Two-electron density-matrix bounds for cyclic C₂H₆Si, (10e, 10o)

The model geometry is C2v, with these bond lengths in Å: C1–C2 1.53; each Si–C 1.88; C1–H1, C1–H2, C2–H3, C2–H4 1.08; Si–H5, Si–H6 1.45. Angles: H5–Si–C1 118°, H1–C1–Si 120°. Dihedrals: C2–Si–C1–H1 107°, H5–Si–C1–C2 about −104°. H is the Coulomb Hamiltonian of 10 electrons in the 10 natural orbitals of a ¹A₁ CASSCF/cc-pVDZ solution, with 11 inner orbitals (5 a₁, 1 a₂, 2 b₁, 3 b₂) kept full. This finite model is defined by its integrals in double precision, and its lower bounds say nothing about the continuum.

Orbitals (C2v labels; main atomic weights):
1 (a₁): σ(Si–C, Si–H); Si 3s 45%, H5/H6 1s 32%
2 (a₁): σ(C1–C2); C 2p 53%, Si 3p 16%, C 2s 15%
3 (b₁): σ(Si–H); H5/H6 1s 59%, Si 3p 40%
4 (a₁): σ(C–C, Si–C); C 2p 73%, Si 3p 16%
5 (b₂): mixed; Si 3p 45%, C 2p 45%
6 (b₂): σ*(Si–C); Si 3p 51%, C 2p 41%
7 (a₁): σ*(Si–C, Si–H); Si 3s 49%, H5/H6 1s 29%
8 (b₂): σ*(C1–C2); C 2p 68%, C 2s 29%
9 (a₁): σ*(Si–C, Si–H); Si 3p 55%, H5/H6 1s 18%, non-valence 12%
10 (b₁): σ*(Si–H); Si 3p 53%, H5/H6 1s 40%

The determinant Φ with occupations |2222200000⟩ lies at −368.1056 hartree. E is H's lowest singlet eigenvalue, in millihartree (mEh) from there, and −E will be called the correlation energy. How closely does each positivity condition bound E, and what does it forbid?

Energy bounds are rounded outwards (lower ones down, upper ones up). The gaps and percentages that follow come from the printed numbers, and are rounded down where marked ≥.

⟨H⟩ is linear in the one- and two-electron density matrices (the moments), so its minimum under conditions that every state obeys is a lower bound, here certified in interval arithmetic. The minimizing moments are called the optimum. With annihilators a, occupations n = a†a and their total N, ⟨B†B⟩ ≥ 0 for any linear combination B of monomials aa (D), a†a† (Q) or a†a (G). For aaa (T1) or a†aa (T2), the three-electron terms cancel in ⟨B†B + BB†⟩ ≥ 0. The moments are spin-invariant, and obey the sum rules ⟨X(N − 10)⟩ = ⟨XS_z⟩ = 0 for X = 1 or a†a. So the 10 electrons form 15 singlet and 30 triplet pairs, as do the 10 holes. The 821 distinct moments fill blocks of these sizes.
operators | A₁ | A₂ | B₁ | B₂
D, Q, spin 0 | 24 | 6 | 10 | 15
D, Q, spin 1 | 14 | 6 | 10 | 15
G, spin 0 | 38 | 12 | 20 | 30
G, spin 1 | 38 | 12 | 20 | 30
T1, spin 1/2 | 105 | 60 | 70 | 95
T1, spin 3/2 | 30 | 30 | 26 | 34
T2, spin 1/2 | 320 | 180 | 212 | 288
T2, spin 3/2 | 135 | 90 | 96 | 129

H couples Φ by V = 88 mEh to a function with occupations |2222020000⟩ that lies Δ = 904 above it, so those two alone reach about Δ/2 − √(V² + Δ²/4) = −8.5. Full CI (5,072 ¹A₁ functions) gives a state Ψ with the leading weights |2222200000⟩ 0.938, |2222020000⟩ 0.0087, |2221111000⟩ 0.0065, |1212201001⟩ 0.0035, |2221110010⟩ 0.0030, |2121210100⟩ 0.0028 and occupations 1.985, 1.980, 1.978, 1.969, 1.961, 0.041, 0.034, 0.022, 0.016, 0.014. Ψ proves E ≤ −88.482 and is numerically exact, so a lower bound's gap to that is its own slack. Among cheaper upper bounds, CISD (112 functions) gives −84.4, CISDT (554 functions) gives −84.9 and CISDTQ (1,749 functions) gives −88.409.

In the ladder, Pauli caps each spin orbital at one electron. An eigenvalue is the least value of a condition's mean square over B with coefficients of norm 1, and the last column has those below −10⁻⁵ of the next two conditions, at each optimum.
conditions | E ≥ | gap | gap over −E | seconds | eigenvalues
D | −6346 | 6257.518 | 7072% | 1.0 | Q −4.0, G −20
D+Pauli | −3966 | 3877.518 | 4382% | 1 | Q −1.0, G −7.3
DQ | −564 | 475.518 | 537% | 0.7 | G −2.5, T1 −0.49
DG | −107.21 | 18.728 | 21% | 1.2 | Q −0.030, T1 −0.028
DQG | −102.99 | 14.508 | 16% | 1.6 | T1 −0.0077, T2 −0.013
DQG+T1 | −92.63 | 4.148 | 4.7% | 3.6 | T2 −0.0031
DQG+T2 | −88.779 | 0.297 | 0.34% | 24 | –
DQG+T1+T2 | −88.779 | 0.297 | 0.34% | 27 | –

D alone lets orbital 2 [σ(C1–C2)] hold 4.94 electrons, and Pauli closes 38% of the D gap.

The D+Pauli optimum violates Q, for example on orbital 3 [σ(Si–H)]. For B = a†₃↑a†₃↓, B†B = (1−n₃↑)(1−n₃↓) = 1 − n₃↑ − n₃↓ + n₃↑n₃↓ has the mean 0.007 in Ψ, but −0.936 in that optimum. In all, Q closes 88% of the D+Pauli gap. Imposing this inequality alone gives E ≥ −3816, or 4.4% of the gain from Q.

The DQ optimum violates G, for example on orbitals 4 [σ(C–C, Si–C)], 5 [mixed], 6 [σ*(Si–C)] and 7 [σ*(Si–C, Si–H)]. Take B₁ = a†₅↑a₄↑ and B₂ = a†₆↓a₇↓.
rounded mean of | Ψ | DQ
B₁†B₁ = n₄↑(1−n₅↑) = n₄↑ − n₄↑n₅↑ | 0.019 | 0.028
B₂†B₂ = (1−n₆↓)n₇↓ = n₇↓ − n₆↓n₇↓ | 0.016 | 0.007
B₁†B₂ = a†₄↑a₅↑a†₆↓a₇↓ = a†₄↑a†₆↓a₇↓a₅↑ | 0.004 | 0.724
In the last column the cross term's size exceeds the Cauchy–Schwarz limit √(0.028×0.007) = 0.014. For B = B₁ − B₂, ⟨B†B⟩ = 0.028 + 0.007 − 2×0.724 = −1.413, against 0.027 in Ψ. In all, G closes 97% of the DQ gap. Imposing this 2×2 block alone gives E ≥ −562, or 0.4% of the gain from G. All of G on these 4 orbitals gives E ≥ −491, or 16% of that gain.

The DG optimum violates Q, for example on orbitals 4 [σ(C–C, Si–C)], 5 [mixed] and 6 [σ*(Si–C)]. Take B₁ = a†₆↑a†₆↓, B₂ = a†₅↑a†₅↓ and B₃ = a†₄↑a†₄↓.
rounded mean of | Ψ | DG
B₁†B₁ = (1−n₆↑)(1−n₆↓) = 1 − n₆↑ − n₆↓ + n₆↑n₆↓ | 0.970 | 0.970
B₂†B₂ = (1−n₅↑)(1−n₅↓) = 1 − n₅↑ − n₅↓ + n₅↑n₅↓ | 0.012 | 0.011
B₃†B₃ = (1−n₄↑)(1−n₄↓) = 1 − n₄↑ − n₄↓ + n₄↑n₄↓ | 0.006 | 0.009
B₁†B₂ = a₆↓a₆↑a†₅↑a†₅↓ = a†₅↑a†₅↓a₆↓a₆↑ | −0.093 | −0.102
B₁†B₃ = a₆↓a₆↑a†₄↑a†₄↓ = a†₄↑a†₄↓a₆↓a₆↑ | −0.041 | −0.045
B₂†B₃ = a₅↓a₅↑a†₄↑a†₄↓ = a†₄↑a†₄↓a₅↓a₅↑ | 0.005 | −0.005
For B = B₁ + 5B₂ + 4B₃, the last column gives ⟨B†B⟩ = 0.970 + 25×0.011 + 16×0.009 − 10×0.102 − 8×0.045 − 40×0.005 = −0.191, against 0.308 in Ψ. In all, Q closes 23% of the DG gap. Imposing this 3×3 block alone gives E ≥ −107.16, or 1.2% of the gain from Q. All of Q on these 3 orbitals gives E ≥ −107.16, or 1.2% of that gain.

The DQG optimum violates T1, for example on orbitals 1 [σ(Si–C, Si–H)], 5 [mixed], 6 [σ*(Si–C)] and 7, 9 [σ*(Si–C, Si–H)]. Take B₁ = a₉↑a₇↑a₅↑ and B₂ = a₉↑a₆↑a₁↑ (braces are anticommutators).
rounded mean of | Ψ | DQG
{B₁†, B₁} = n₅↑n₇↑n₉↑ + (1−n₅↑)(1−n₇↑)(1−n₉↑) = 1 − n₅↑ − n₇↑ − n₉↑ + n₅↑n₇↑ + n₅↑n₉↑ + n₇↑n₉↑ | 0.0136 | 0.0146
{B₂†, B₂} = n₁↑n₆↑n₉↑ + (1−n₁↑)(1−n₆↑)(1−n₉↑) | 0.0052 | −0.0002
{B₁†, B₂} = [n₉↑ + (1−n₉↑)]a†₅↑a†₇↑a₆↑a₁↑ = a†₅↑a†₇↑a₆↑a₁↑ | 0.0036 | 0.0047
The last column's −0.0002 for B₂ is already impossible, and the cross term makes it worse. For B = B₁ − 2B₂, ⟨B†B + BB†⟩ = 0.0146 − 4×0.0002 − 4×0.0047 = −0.0050, against 0.0200 in Ψ. In all, T1 closes 71% of the DQG gap. Imposing this 2×2 block alone gives E ≥ −102.95, or 0.4% of the gain from T1. All of T1 on these 5 orbitals gives E ≥ −102.74, or 2.4% of that gain.

The DQG optimum violates T2, for example on orbitals 7, 9 [σ*(Si–C, Si–H)] and 10 [σ*(Si–H)]. Take B₁ = a†₁₀↓a₉↑a₇↑ and B₂ = a†₉↓a₁₀↑a₇↑.
rounded mean of | Ψ | DQG
{B₁†, B₁} = n₇↑n₉↑(1−n₁₀↓) + (1−n₇↑)(1−n₉↑)n₁₀↓ = n₁₀↓ + n₇↑n₉↑ − n₇↑n₁₀↓ − n₉↑n₁₀↓ | 0.0031 | 0.0025
{B₂†, B₂} = n₇↑(1−n₉↓)n₁₀↑ + (1−n₇↑)n₉↓(1−n₁₀↑) | 0.0043 | 0.0005
{B₁†, B₂} = −[n₇↑ + (1−n₇↑)]a†₉↑a†₉↓a₁₀↓a₁₀↑ = −a†₉↑a†₉↓a₁₀↓a₁₀↑ | −0.0019 | −0.0031
In the last column the cross term's size exceeds the Cauchy–Schwarz limit √(0.0025×0.0005) = 0.0011. For B = B₁ + B₂, ⟨B†B + BB†⟩ = 0.0025 + 0.0005 − 2×0.0031 = −0.0032, against 0.0036 in Ψ. In all, T2 closes 98% of the DQG gap. Imposing this 2×2 block alone gives E ≥ −102.91, or 0.6% of the gain from T2. All of T2 on these 3 orbitals gives E ≥ −102.80, or 1.3% of that gain.

T2 closes 93% of the DQG+T1 gap. Its eigenvalue −0.0031 at that optimum belongs to B = 0.26 a†₆↑a₇↑a₅↑ + 0.23 a†₆↑a₉↑a₅↑ + 0.22 a†₆↓a₇↓a₅↑ + 0.19 a†₁↓a₃↓a₃↑ + 0.18 a†₄↓a₅↓a₅↑ + …

The optima's moments, here and above, are uncertified. In this selection, n with no arrow counts both spins, and S is an orbital's spin.
rounded mean of | Ψ | DQG+T1+T2 | DQG+T1 | DQG | DQ
n₁ | 1.985 | 1.985 | 1.984 | 1.978 | 1.475
n₂ | 1.980 | 1.980 | 1.979 | 1.977 | 1.133
n₃ | 1.978 | 1.978 | 1.976 | 1.976 | 1.503
n₄ | 1.969 | 1.969 | 1.966 | 1.966 | 1.080
n₅ | 1.961 | 1.960 | 1.957 | 1.954 | 1.072
n₆ | 0.041 | 0.042 | 0.046 | 0.048 | 0.952
n₇ | 0.034 | 0.034 | 0.036 | 0.037 | 0.911
n₈ | 0.022 | 0.022 | 0.024 | 0.025 | 0.976
n₉ | 0.016 | 0.016 | 0.016 | 0.021 | 0.494
n₁₀ | 0.014 | 0.014 | 0.014 | 0.019 | 0.404
a†₆↑a†₆↓a₅↓a₅↑ | −0.094 | −0.094 | −0.096 | −0.104 | −0.219
a†₈↑a†₈↓a₂↓a₂↑ | −0.054 | −0.055 | −0.057 | −0.061 | 0.021
a†₇↑a†₇↓a₃↓a₃↑ | −0.048 | −0.048 | −0.052 | −0.048 | −0.022
S₄·S₅ | −0.007 | −0.007 | −0.006 | −0.005 | 0.233
S₆·S₇ | −0.006 | −0.006 | −0.005 | −0.004 | 0.279

So −88.779 ≤ E ≤ −88.482. CISD provably holds at least 84.4/102.99 ≥ 81.9% of the correlation energy by DQG, and 84.4/88.779 ≥ 95.0% by DQG+T1+T2.